Bounds on LiH₆⁷⁺ (line, R = 1.5 bohr) carried over from other molecules

Two electrons move in the continuum around fixed nuclei: H(1), H(2), Li, H(3), H(4), H(5) and H(6) lie on a line in that order, with spacing R, where R = 1.5. In atomic units Ĥ = h₁ + h₂ + 1/r₁₂, with h = −∇²/2 − 1/r_H(1) − 1/r_H(2) − 3/r_Li − 1/r_H(3) − 1/r_H(4) − 1/r_H(5) − 1/r_H(6). Energies omit the nuclear repulsion, 4·1/1.5 + 2·3/1.5 + 3·1/3 + 2·3/3 + 3·1/4.5 + 3/4.5 + 2·1/6 + 3/6 + 2·1/7.5 + 1/9 ≈ 12.211. The point group is C∞v, of whose rotations about the z axis only multiples of 45° are used to sort the states. How well do certified results for other charges and sizes bound the energy E of its lowest singlet and triplet, with no new integral?

Bounds are rounded outwards (lower ones down, upper ones up), with L/κ and its weighted sum rounded down and the cost of missing charge up. Percentages come from the printed numbers.

Let another molecule have the certified lower bound L, and fit on some of these centres when enlarged κ times. Scaling gives κT − ΣZ/r + 1/r₁₂ ≥ L/κ with its charges Z, where T is the kinetic energy. From a library of solved molecules of comparable charge and size, a linear program picks some, with weights w that use no more repulsion than Ĥ has (Σw ≤ 1), and leave a share t = 1 − Σwκ ≥ 0 of T. If charges totalling z are missing once w is rounded down, they and tT are bounded like a hydrogenic atom, which costs z²/t for singlets and 5z²/(8t) for triplets. Then E is at least Σ wL/κ less that cost. Each row names a molecule, its charges and the centres that it is put on, and κ is the first two centres' distance here over that in the molecule (rounded up if irrational).

singlets of diatomics | L | κ | Z at H(1) | Z at H(2) | Z at Li | Z at H(3) | Z at H(4) | Z at H(5) | Z at H(6) | L/κ | w
Li₂⁴⁺ (3, 3) on Li, H(3) | −10.670 | 1.5/3 = 0.5 | 0 | 0 | 3 | 3 | 0 | 0 | 0 | −21.340 | 5/42
Li₂⁴⁺ (3, 3) on H(5), H(6) | −10.670 | 1.5/3 = 0.5 | 0 | 0 | 0 | 0 | 0 | 3 | 3 | −21.340 | 1/6
C₂¹⁰⁺ (6, 6) on H(2), Li | −44.857 | 1.5/1.25 = 1.2 | 0 | 6 | 6 | 0 | 0 | 0 | 0 | −37.381 | 1/6
C₂¹⁰⁺ (6, 6) on Li, H(3) | −44.857 | 1.5/1.25 = 1.2 | 0 | 0 | 6 | 6 | 0 | 0 | 0 | −37.381 | 3/28
C₂¹⁰⁺ (6, 6) on H(4), H(5) | −44.857 | 1.5/1.25 = 1.2 | 0 | 0 | 0 | 0 | 6 | 6 | 0 | −37.381 | 1/12
N₂¹²⁺ (7, 7) on H(1), Li | −57.682 | 3/1.5 = 2 | 7 | 0 | 7 | 0 | 0 | 0 | 0 | −28.841 | 1/7
N₂¹²⁺ (7, 7) on H(4), H(6) | −57.682 | 3/1.5 = 2 | 0 | 0 | 0 | 0 | 7 | 0 | 7 | −28.841 | 1/14
weighted sum |  | 1 | 1 | 1 | 3 | 1 | 1 | 1 | 1 | −25.6278 | 6/7

No charge is missing, so E ≥ −25.6278.

singlets of up to six centres | L | κ | Z at H(1) | Z at H(2) | Z at Li | Z at H(3) | Z at H(4) | Z at H(5) | Z at H(6) | L/κ | w
BeLiHe⁷⁺ (4, 2, 3) on Li, H(2), H(1) | −18.381 | 1.5/1.5 = 1 | 3 | 2 | 4 | 0 | 0 | 0 | 0 | −18.381 | 0.178
B₃¹³⁺ (5, 5, 5) on H(1), H(2), Li | −42.865 | 1.5/1 = 1.5 | 5 | 5 | 5 | 0 | 0 | 0 | 0 | −28.577 | 0.013
Li₂H₂⁶⁺ (3, 1, 1, 3) on Li, H(3), H(5), H(6) | −12.173 | 1.5/1.25 = 1.2 | 0 | 0 | 3 | 1 | 0 | 1 | 3 | −10.145 | 0.132
LiHeH₂⁵⁺ (2, 1, 3, 1) on H(6), H(4), Li, H(1) | −9.683 | 3/2.5 = 1.2 | 1 | 0 | 3 | 0 | 1 | 0 | 2 | −8.070 | 0.095
LiHe₂H⁶⁺ (2, 3, 1, 2) on H(2), Li, H(3), H(4) | −11.298 | 1.5/2 = 0.75 | 0 | 2 | 3 | 1 | 2 | 0 | 0 | −15.064 | 0.018
LiHe₂H⁶⁺ (2, 3, 1, 2) on H(3), Li, H(2), H(1) | −11.298 | 1.5/2 = 0.75 | 2 | 1 | 3 | 2 | 0 | 0 | 0 | −15.064 | 0.082
LiHe₂H⁶⁺ (3, 1, 2, 2) on Li, H(3), H(4), H(5) | −9.972 | 1.5/2 = 0.75 | 0 | 0 | 3 | 1 | 2 | 2 | 0 | −13.296 | 0.228
Li₂H₂⁶⁺ (3, 1, 3, 1) on H(1), H(2), Li, H(3) | −11.924 | 1.5/2 = 0.75 | 3 | 1 | 3 | 1 | 0 | 0 | 0 | −15.899 | 0.045
He₆¹⁰⁺ (2, 2, 2, 2, 2, 2) on H(2), Li, H(3), H(4), H(5), H(6) | −14.572 | 1.5/1.25 = 1.2 | 0 | 2 | 2 | 2 | 2 | 2 | 2 | −12.144 | 0.205
weighted sum |  | 0.99565 | 0.993 | 0.994 | 2.987 | 0.997 | 0.997 | 0.998 | 0.996 | −13.4920 | 0.996

With z = 0.007 + 0.006 + 0.013 + 0.003 + 0.003 + 0.002 + 0.004 and t = 0.00435, E ≥ −13.4920 − 0.3320 = −13.8240.

singlets of up to seven centres | L | κ | Z at H(1) | Z at H(2) | Z at Li | Z at H(3) | Z at H(4) | Z at H(5) | Z at H(6) | L/κ | w
LiHeH₂⁵⁺ (2, 1, 3, 1) on H(6), H(4), Li, H(1) | −9.683 | 3/2.5 = 1.2 | 1 | 0 | 3 | 0 | 1 | 0 | 2 | −8.070 | 0.03125
HeH₅⁵⁺ (1, 2, 1, 1, 1, 1) on H(2), Li, H(3), H(4), H(5), H(6) | −6.049 | 1.5/2 = 0.75 | 0 | 1 | 2 | 1 | 1 | 1 | 1 | −8.066 | 0.5
He₅H⁹⁺ (2, 2, 2, 1, 2, 2) on H(2), Li, H(3), H(4), H(5), H(6) | −12.810 | 1.5/1.25 = 1.2 | 0 | 2 | 2 | 2 | 1 | 2 | 2 | −10.675 | 0.03125
He₆¹⁰⁺ (2, 2, 2, 2, 2, 2) on H(1), H(2), Li, H(3), H(4), H(5) | −14.572 | 1.5/1.25 = 1.2 | 2 | 2 | 2 | 2 | 2 | 2 | 0 | −12.144 | 0.03125
He₆¹⁰⁺ (2, 2, 2, 2, 2, 2) on H(2), Li, H(3), H(4), H(5), H(6) | −14.572 | 1.5/1.25 = 1.2 | 0 | 2 | 2 | 2 | 2 | 2 | 2 | −12.144 | 0.0625
BeH₆⁸⁺ (1, 1, 4, 1, 1, 1, 1) on H(1), H(2), Li, H(3), H(4), H(5), H(6) | −18.438 | 1.5/1.5 = 1 | 1 | 1 | 4 | 1 | 1 | 1 | 1 | −18.438 | 0.25
N₂¹²⁺ (7, 7) on H(1), Li | −57.682 | 3/1.5 = 2 | 7 | 0 | 7 | 0 | 0 | 0 | 0 | −28.841 | 0.09375
weighted sum |  | 1 | 1 | 1 | 3 | 1 | 1 | 1 | 1 | −13.0707 | 1

No charge is missing, so E ≥ −13.0707. From above, the library's best singlet trial function for this shape, that of BeH₆⁸⁺ (1, 1, 4, 1, 1, 1, 1) on H(1), H(2), Li, H(3), H(4), H(5), H(6), with κ = 1, has T ≤ 13.642, 1/r₁₂ ≤ 2.189 and Σ1/r ≥ 0.666 at H(1), 1.334 at H(2), 7.370 at Li, 1.338 at H(3), 0.667 at H(4), 0.444 at H(5) and 0.333 at H(6), so E ≤ 13.642 + (2.189 − 0.666 − 1.334 − 3·7.370 − 1.338 − 0.667 − 0.444 − 0.333) ≤ −11.061.

triplets of diatomics | L | κ | Z at H(1) | Z at H(2) | Z at Li | Z at H(3) | Z at H(4) | Z at H(5) | Z at H(6) | L/κ | w
Li₂⁴⁺ (3, 3) on Li, H(3) | −10.670 | 1.5/3 = 0.5 | 0 | 0 | 3 | 3 | 0 | 0 | 0 | −21.340 | 5/42
Li₂⁴⁺ (3, 3) on H(5), H(6) | −10.670 | 1.5/3 = 0.5 | 0 | 0 | 0 | 0 | 0 | 3 | 3 | −21.340 | 1/6
C₂¹⁰⁺ (6, 6) on H(2), Li | −44.837 | 1.5/1.25 = 1.2 | 0 | 6 | 6 | 0 | 0 | 0 | 0 | −37.365 | 1/6
C₂¹⁰⁺ (6, 6) on Li, H(3) | −44.837 | 1.5/1.25 = 1.2 | 0 | 0 | 6 | 6 | 0 | 0 | 0 | −37.365 | 3/28
C₂¹⁰⁺ (6, 6) on H(4), H(5) | −44.837 | 1.5/1.25 = 1.2 | 0 | 0 | 0 | 0 | 6 | 6 | 0 | −37.365 | 1/12
N₂¹²⁺ (7, 7) on H(1), Li | −57.681 | 3/1.5 = 2 | 7 | 0 | 7 | 0 | 0 | 0 | 0 | −28.841 | 1/7
N₂¹²⁺ (7, 7) on H(4), H(6) | −57.681 | 3/1.5 = 2 | 0 | 0 | 0 | 0 | 7 | 0 | 7 | −28.841 | 1/14
weighted sum |  | 1 | 1 | 1 | 3 | 1 | 1 | 1 | 1 | −25.6220 | 6/7

No charge is missing, so E ≥ −25.6220.

triplets of up to six centres | L | κ | Z at H(1) | Z at H(2) | Z at Li | Z at H(3) | Z at H(4) | Z at H(5) | Z at H(6) | L/κ | w
BLiH⁷⁺ (5, 1, 3) on Li, H(2), H(1) | −20.699 | 1.5/1.5 = 1 | 3 | 1 | 5 | 0 | 0 | 0 | 0 | −20.699 | 0.231
Li₃He⁹⁺ (3, 3, 2, 3) on H(6), H(5), H(3), Li | −18.131 | 1.5/1 = 1.5 | 0 | 0 | 3 | 2 | 0 | 3 | 3 | −12.088 | 0.03
LiHeH₂⁵⁺ (2, 1, 3, 1) on H(6), H(4), Li, H(1) | −8.648 | 3/2.5 = 1.2 | 1 | 0 | 3 | 0 | 1 | 0 | 2 | −7.207 | 0.091
LiHe₂H⁶⁺ (2, 3, 1, 2) on H(3), Li, H(2), H(1) | −10.100 | 1.5/2 = 0.75 | 2 | 1 | 3 | 2 | 0 | 0 | 0 | −13.467 | 0.015
BeH₄⁶⁺ (4, 1, 1, 1, 1) on Li, H(3), H(4), H(5), H(6) | −12.842 | 1.5/1.5 = 1 | 0 | 0 | 4 | 1 | 1 | 1 | 1 | −12.842 | 0.155
H₆⁴⁺ (1, 1, 1, 1, 1, 1) on H(2), Li, H(3), H(4), H(5), H(6) | −3.083 | 1.5/3 = 0.5 | 0 | 1 | 1 | 1 | 1 | 1 | 1 | −6.166 | 0.142
HeH₅⁵⁺ (1, 2, 1, 1, 1, 1) on H(2), Li, H(3), H(4), H(5), H(6) | −5.783 | 1.5/2 = 0.75 | 0 | 1 | 2 | 1 | 1 | 1 | 1 | −7.711 | 0.055
He₆¹⁰⁺ (2, 2, 2, 2, 2, 2) on H(1), H(2), Li, H(3), H(4), H(5) | −14.403 | 1.5/1.25 = 1.2 | 2 | 2 | 2 | 2 | 2 | 2 | 0 | −12.003 | 0.091
He₆¹⁰⁺ (2, 2, 2, 2, 2, 2) on H(2), Li, H(3), H(4), H(5), H(6) | −14.403 | 1.5/1.25 = 1.2 | 0 | 2 | 2 | 2 | 2 | 2 | 2 | −12.003 | 0.185
weighted sum |  | 0.9949 | 0.996 | 0.995 | 2.987 | 0.994 | 0.995 | 0.994 | 0.994 | −12.6050 | 0.995

With z = 0.004 + 0.005 + 0.013 + 0.006 + 0.005 + 0.006 + 0.006 and t = 0.0051, E ≥ −12.6050 − 0.2482 = −12.8532.

triplets of up to seven centres | L | κ | Z at H(1) | Z at H(2) | Z at Li | Z at H(3) | Z at H(4) | Z at H(5) | Z at H(6) | L/κ | w
LiHe₂H⁶⁺ (2, 3, 1, 2) on H(1), Li, H(4), H(6) | −10.100 | 3/2 = 1.5 | 2 | 0 | 3 | 0 | 1 | 0 | 2 | −6.734 | 5/47
HeH₅⁵⁺ (1, 1, 2, 1, 1, 1) on H(1), H(2), Li, H(3), H(4), H(5) | −5.831 | 1.5/2 = 0.75 | 1 | 1 | 2 | 1 | 1 | 1 | 0 | −7.775 | 10/47
He₅H⁹⁺ (2, 2, 2, 1, 2, 2) on H(2), Li, H(3), H(4), H(5), H(6) | −12.762 | 1.5/1.25 = 1.2 | 0 | 2 | 2 | 2 | 1 | 2 | 2 | −10.635 | 5/47
H₇⁵⁺ (1, 1, 1, 1, 1, 1, 1) on H(1), H(2), Li, H(3), H(4), H(5), H(6) | −4.457 | 1.5/2 = 0.75 | 1 | 1 | 1 | 1 | 1 | 1 | 1 | −5.943 | 4/47
BeH₆⁸⁺ (1, 1, 4, 1, 1, 1, 1) on H(1), H(2), Li, H(3), H(4), H(5), H(6) | −14.430 | 1.5/1.5 = 1 | 1 | 1 | 4 | 1 | 1 | 1 | 1 | −14.430 | 23/47
weighted sum |  | 1 | 1 | 1 | 3 | 1 | 1 | 1 | 1 | −11.0693 | 1

No charge is missing, so E ≥ −11.0693. From above, the library's best triplet trial function for this shape, that of BeH₆⁸⁺ (1, 1, 4, 1, 1, 1, 1) on H(1), H(2), Li, H(3), H(4), H(5), H(6), with κ = 1, has T ≤ 9.407, 1/r₁₂ ≤ 0.705 and Σ1/r ≥ 0.593 at H(1), 1.130 at H(2), 4.746 at Li, 1.954 at H(3), 0.950 at H(4), 0.541 at H(5) and 0.379 at H(6), so E ≤ 9.407 + (0.705 − 0.593 − 1.130 − 3·4.746 − 1.954 − 0.950 − 0.541 − 0.379) ≤ −9.673.

Solving this system directly shows the losses. In brackets is each bound's distance from the direct upper bound, relative to the ionization energy (the ion's ground energy, from a separate trial function, less this level's upper bound: −6.893 + 12.074 = 5.181 for ¹Σ⁺, −6.893 + 10.276 = 3.383 for ³Σ⁺):

spin | direct enclosure | direct, without electron repulsion | carried lower bounds | carried upper bound
singlet | [−12.0745719, −12.0745552] | −13.824 (34%) | −25.6278 (262%), −13.8240 (34%), −13.0707 (19%) | −11.061 (20%)
triplet | [−10.27867, −10.27621] | −10.895 (18%) | −25.6220 (454%), −12.8532 (76%), −11.0693 (23%) | −9.673 (18%)